Closed-walk bounds for the Kitaev model on a modulated square-octagon lattice, K = (1, 3, 2)

Spins 1/2, with their three Pauli matrices Γ, sit on an infinite square-octagon lattice with a periodic pattern of couplings. Its 2D cell has four sites (A1, A2, B1, B2), and A2(0,−1) is A2 shifted by (0,−1) cells. Each cell's six bonds form three symmetry classes:
class 1, K₁ = 1: A1–A2(0,−1) (making dimers)
class 2, K₂ = 3: A1–B1, A1–B2, A2–B1, A2–B2 (making squares)
class 3, K₃ = 2: B1–B2(−1,0) (making dimers)
A site uses a different Γ for each of its bonds in H = Σ K ΓᵢΓⱼ. Bound the ground-state energy per site, e, without assuming a flux sector.

Bounds are rounded outwards (lower ones down, upper ones up), and any percentage after “over” down. Gaps come from the printed bounds.

Kitaev's mapping turns H into free Majorana fermions with conserved bond signs uᵢⱼ = −uⱼᵢ = ±1. For the best signs, e = −⟨|ε|⟩/2, averaged over the eigenvalues ε of Mᵢⱼ = iKuᵢⱼ. Row sums show |ε| ≤ 8. The moments μₙ = ⟨εⁿ⟩ count closed walks, and odd loops cancel against their reverses. Let w₁, w₂ be the mean product of iu around these loops, from −1 (π flux) to 1:
w₁: A1–B1–A2–B2, one square a cell
w₂: A1–B2–B1(1,0)–A1(1,0)–A2(1,−1)–B1(1,−1)–B2(0,−1)–A2(0,−1), one octagon a cell
With ΣK² = 19 at A1 and 22 at B1,
  μ₂ = 41/2
  μ₄ = 1349/2 + 162w₁
  μ₆ = 50933/2 + 11178w₁
  μ₈ = 2085449/2 + 622404w₁ + 1296w₂

Cauchy–Schwarz gives e ≥ −√μ₂/2 ≥ −2.2639. An even polynomial that touches t = |ε| from above at 4 and 5 uses more:
  40400 + 6141t² − 102t⁴ + t⁶ − 29160t = (t − 4)²(t − 5)²(101 + 18t + t²) ≥ 0.
Averaging gives 29160⟨|ε|⟩ ≤ 122958 − 5346w₁, which is at most 128304, at w₁ = −1. So e ≥ −11/5 = −2.2.

For a trial sector, take u = 1 along each bond as listed, but −1 on A1–B1, repeated in every cell. Then w₁ = −1 and w₂ = −1, and this sector has μ₄ = 1025/2 and μ₆ = 28577/2. Hölder's inequality gives e ≤ −√(μ₂³/μ₄)/2 ≤ −2.0500, and polynomials under |ε| of degree 8, 12, 16, 20 and 60 give −2.1896, −2.1949, −2.1958, −2.1959 and −2.1959. An uncertified band sum is −2.1959.

Any even polynomial above |ε| on [0, 8] bounds e from below once every loop is given its worst flux. A linear program picks one of each degree, and Sturm's theorem checks it. The last two columns describe the uncertified optimum, and like the gap they use the loop relations.
degree | loop types | e ≥ | with loop relations | relative gap to −2.1959 | touches at t | w₁, w₂
2 | 0 | −2.2639 | −2.2639 | 3.1% | 4.5 | –
4 | 1 | −2.2299 | −2.2299 | 1.5% | 4.3, 8.0 | −1
6 | 1 | −2.1969 | −2.1969 | 0.046% | 3.3, 5.5 | −1
8 | 2 | −2.1966 | −2.1966 | 0.032% | 3.3, 5.5, 8.0 | −1, −1
10 | 5 | −2.1961 | −2.1961 | 0.0091% | 3.2, 4.5, 5.6 | −1, −1
12 | 8 | −2.1961 | −2.1961 | 0.0091% | 3.2, 4.4, 5.5, 8.0 | −1, −1
14 | 16 | −2.1961 | −2.1960 | 0.0046% | 3.0, 3.6, 5.3, 5.6 | −1, −1
16 | 35 | −2.1961 | −2.1960 | 0.0046% | 3.0, 3.6, 5.3, 5.6, 8.0 | −1, −1
18 | 77 | −2.1961 | −2.1960 | 0.0046% | 3.0, 3.4, 3.5, 4.5, 5.3, 5.4, 5.7 | −1, −1
20 | 164 | −2.1961 | −2.1960 | 0.0046% | 2.9, 3.0, 3.5, 4.4, 5.3, 5.4, 5.7 | −1, −1
The 15204 loop relations at degree 20 are among the linear inequalities that follow when two loops' signs fix that of a third.

The best lower bound is the table's entry for degree 14 with loop relations, from a separate polynomial that isn't printed. So −2.1960 ≤ e ≤ −2.1959. At degree 20 with the loop relations, w₁ ≥ −0.99 would force e ≥ −2.1943, so over 99% of those squares have π flux; and w₂ ≥ −0.79 would force e ≥ −2.1958, so over 89% of those octagons have π flux.